How low can the lattice energy of rigid-ion Be₂PF be, over all crystal structures?

Ions are modelled as classical hard spheres with central point charges: Be²⁺ of radius 0.35 Å, P³⁻ of radius 2.1 Å and F⁻ of radius 1.35 Å. Two ions that don't overlap have the energy Z_i Z_j/r, with r in Å, so the unit is e²/(4πε₀ Å), about 14.4 eV. The radii only define a model, which needn't reproduce a real compound. Bound E₀, the infimum of the Ewald energy per formula unit over all periodic arrangements with the composition Be₂PF, at any density and with any cell.

Bounds are rounded outwards (lower ones down, upper ones up), and the separate crystals' energies up. Gaps come from the printed bounds, as does the final percentage saved, which is rounded up.

Onsager spreads each charge over its ion's surface. By Newton's theorem no pair energy changes, and the total with the self-energies Z²/(2R) is a nonnegative field energy. So E₀ ≥ −(8/0.35 + 9/2.1 + 1/1.35)/2 ≈ −(22.8571 + 4.2857 + 0.7407)/2 ≥ −13.95. Shells of like sign may overlap, since that only lowers their repulsion. So the cations' shells can grow by δ if the anions' shrink by δ. The best δ solves 8/(0.35 + δ)² = 9/(2.1 − δ)² + 1/(1.35 − δ)², and δ = 0.71 gives E₀ ≥ −(8/1.06 + 9/1.39 + 1/0.64)/2 ≈ −(7.5472 + 6.4748 + 1.5625)/2 ≥ −7.80.

The contact distances are Be–Be 0.7, Be–P 2.45, Be–F 1.7, P–P 4.2, P–F 3.45, F–F 2.7, and the radius ratios are 0.17 and 0.26. Each structure type (or its antitype) below has its free parameters tuned within a range and is shrunk until ions touch. Only the nearest shells are listed.
type | P around Be | F around Be | touching, to 0.5% | volume (Å³) | E, at most
chalcopyrite (c/a = 2.1) | 2 at 2.45, 2 at 4.77 | 2 at 2.66, 2 at 4.66 | Be–P, P–P | 102 | −5.708
γ-LiFeO₂ (c/a = 2.6) | 3 at 2.65–2.66, 4 at 5.39 | 2 at 2.65, 1 at 3.99 | P–P | 87.3 | −5.699
α-NaFeO₂ (c/a = 3.8) | 3 at 2.54, 1 at 4.58 | 3 at 3.09, 1 at 3.40 | P–P | 81.3 | −5.697
The first is I-42d with a = 5.793 and c/a = 2.1, P at (0, 0, 0), F at (0, 0, 1/2), Be at (0.218, 1/4, 1/8). Separate crystals, (1/2) Be₃P₂ (La₂O₃ type, −9.521 each) + (1/2) BeF₂ (ideal cristobalite type, −2.619 each), give −6.070, which is lower.
The chalcopyrite type lies 2.092 above the better smearing bound. No shells overlap in it, so all of that is field energy.

More generally, replace each pair energy by a smooth h_ij(r) that is no larger beyond contact. If the matrix of Fourier transforms ĥ_ij(k) is positive semidefinite, the sum of h over all pairs and self-pairs is a sum of squares over k, so E₀ ≥ −[2h_BeBe(0) + h_PP(0) + h_FF(0)]/2. A semidefinite program takes h_ij as a Gaussian-smoothed pair energy plus a polynomial in r² times a Gaussian, and interval arithmetic verifies it. Its dual is the relaxed optimum, a set of neighbour shells (uncertified, and counted only above 0.02 neighbours) that no crystal need have. Gaps are relative to the best lattice energy found.
method | P touching Be | F touching Be | h_BeBe(0), h_PP(0), h_FF(0) | lower bound | gap | seconds (per Gaussian width)
ionic radii | – | – | 11.429, 4.286, 0.741 | −13.95 | 130% | –
shifted radii | – | – | 3.774, 6.475, 1.563 | −7.80 | 29% | –
degree 3 | 3 | 1.65 | 2.789, 6.263, 1.614 | −6.728 | 11% | 1.9
degree 7 | 2.74 | 1.31 | 2.6810, 6.1674, 1.4349 | −6.483 | 6.8% | 3.1
degree 15 | 2.68 | 1.3 | 2.669, 6.145, 1.426 | −6.455 | 6.3% | 4.0
degree 23 | 2.68 | 1.29 | 2.669, 6.145, 1.426 | −6.455 | 6.3% | 8.2
So −6.455 ≤ E₀ ≤ −6.070.

nearest shells | relaxed optimum | chalcopyrite type
Be around Be | 9.36 at 3.45, 6.62 at 4.38 | 2 at 3.84, 4 at 4.08
P around Be | 2.68 at 2.45, 7.91 at 4.57 | 2 at 2.45, 2 at 4.77
F around Be | 1.29 at 1.70, 5.53 at 3.76 | 2 at 2.66, 2 at 4.66
P around P | 7.73 at 4.20, 16.5 at 6.21 | 4 at 4.20, 4 at 5.79
F around P | 8.26 at 3.45, 0.19 at 5.41 | 4 at 4.10, 4 at 4.20
F around F | 1.21 at 2.70, 10.3 at 4.59 | 4 at 4.20, 4 at 5.79
Without the hard cores between like charges, the bound falls to −7.008, and the optimum has P–P pairs at 3.62, P–F pairs at 2.58 and F–F pairs at 1.59.

So forming Be₂PF from the separate crystals above can save at most 6.4% of their lattice energy.